Seven quantum particles joined as a network of 13 bonds: bounds from springs

Seven distinguishable particles of mass 1 move in the two-dimensional continuum at zero total momentum. They are bonded along 15, 16, 17, 23, 24, 27, 34, 36, 37, 45, 46, 56, 57, and H = Σpᵢ²/2mᵢ + Σ_bonds v(r), with ħ = 1. Bound the ground-state energy E for v = −1/r and v = r^(3/2).

Bounds are rounded outwards (lower ones down, upper ones up), and the constants in their formulas in the safe direction. Percentages come from the printed numbers.

If the kinetic energy is at least Σap², with each p conjugate to its bond, then E is at least the sum of the lowest levels e(a) of ap² + v. The naive split divides each particle's 1/2m equally among its bonds. Any springs kr²/2 on the bonds give a split that wastes nothing: if their ground state has ⟨r²⟩ = D on a bond, then a = kD²/2 and p = Σₗ⟨rₗ·r⟩pₗ/⟨r²⟩ (optimized Hall–Post). In the tables D, a and e are rounded down in turn, and sums count each bond of a row. For k = 1 the normal modes' z = ω² solve (z³ − 12z² + 45z − 51)(z³ − 14z² + 63z − 91) = 0, and are 2.12, 3.20, 4.35, 4.55, 5.53, 6.25, so Σω = ΣD ≈ 12.32.
bonds | naive a | D | a
15, 23 | 1/6 + 1/8 = 7/24 | 0.958847 | 0.459693
16, 24 | 1/6 + 1/8 = 7/24 | 0.980246 | 0.480441
17, 27 | 1/6 + 1/8 = 7/24 | 0.985346 | 0.485453
34, 56 | 1/8 + 1/8 = 1/4 | 0.908886 | 0.413036
36, 45 | 1/8 + 1/8 = 1/4 | 0.936468 | 0.438486
37, 57 | 1/8 + 1/8 = 1/4 | 0.929202 | 0.431708
46 | 1/8 + 1/8 = 1/4 | 0.917235 | 0.420660

For v = −1/r, scaling gives e(a) = −1/a. The best springs obey k ∝ 1/D^(3/2), solved by iteration (0.06 s) and rounded.
bond | naive e | e at k = 1 | tuned k | D | a | e
15 (×2) | −3.429 | −2.176 | 0.87 | 1.0230 | 0.4552 | −2.197
16 (×2) | −3.429 | −2.082 | 0.84 | 1.0487 | 0.4619 | −2.165
17 (×2) | −3.429 | −2.060 | 0.81 | 1.0706 | 0.4642 | −2.155
34 (×2) | −4.000 | −2.422 | 1 | 0.9315 | 0.4338 | −2.306
36 (×2) | −4.000 | −2.281 | 0.95 | 0.9630 | 0.4405 | −2.271
37 (×2) | −4.000 | −2.317 | 0.93 | 0.9756 | 0.4425 | −2.260
46 | −4.000 | −2.378 | 0.99 | 0.9361 | 0.4337 | −2.306
Summing over bonds gives E ≥ −48.574 (naive), −29.054 (k = 1) and −29.014 (tuned k). Parabolas α + 1.53 kr²/2 that touch v lie above it, so envelope theory gives Σα + Σω ≤ −21.736 + 11.711 × √1.53, and E ≤ −7.250. A Gaussian with variances sD has ⟨H⟩ ≤ 2.9277/s − 16.332/√s, so E ≤ −22.776 at s = 0.129. Write it as exp(−ρ²/4s). Any function of this hyperradius ρ sees at most −0.97590∇² − 52.951/ρ in 12 dimensions, the operator that reproduces those terms, so E ≤ −23.744.
Thus −29.014 ≤ E ≤ −23.744. Relative to the best upper bound, the three splits fall short by 105%, 22% and 22%, and the envelope misses by 69%. Tuning the springs closes under 1% of the gap left at k = 1.

For v = r^(3/2), scaling gives e(a) ≥ 1.88446 a^(3/7). The best springs obey k ∝ 1/D^(1/4), solved by iteration (0.06 s) and rounded.
bond | naive e | e at k = 1 | tuned k | D | a | e
15 (×2) | 1.111 | 1.350611 | 0.99 | 0.964599 | 0.460573 | 1.351718
16 (×2) | 1.111 | 1.376407 | 0.98 | 0.987413 | 0.477742 | 1.373088
17 (×2) | 1.111 | 1.382542 | 0.98 | 0.993565 | 0.483713 | 1.380416
34 (×2) | 1.040 | 1.290061 | 1 | 0.911644 | 0.415547 | 1.293416
36 (×2) | 1.040 | 1.323547 | 0.99 | 0.940241 | 0.437606 | 1.322407
37 (×2) | 1.040 | 1.314739 | 0.99 | 0.934453 | 0.432235 | 1.315427
46 | 1.040 | 1.300213 | 1 | 0.919637 | 0.422866 | 1.303131
Summing over bonds gives E ≥ 13.946 (naive), 17.376027 (k = 1) and 17.376075 (tuned k). Parabolas α + 1.63 kr²/2 that touch v lie above it, so envelope theory gives Σα + Σω ≤ 2.618 + 12.248 × √1.63, and E ≤ 18.256. A Gaussian with variances sD has ⟨H⟩ ≤ 3.06187/s + 19.3730 s^(3/4), so E ≤ 17.395 at s = 0.411. Functions of its hyperradius see at most −1.02063∇² + 3.05139 ρ^(3/2) in 12 dimensions, so E ≤ 17.390.
Thus 17.376075 ≤ E ≤ 17.390. Relative to the best upper bound, the three splits fall short by 20%, 0.080% and 0.080%, and the envelope misses by 5.0%. Tuning the springs closes under 1% of the gap left at k = 1.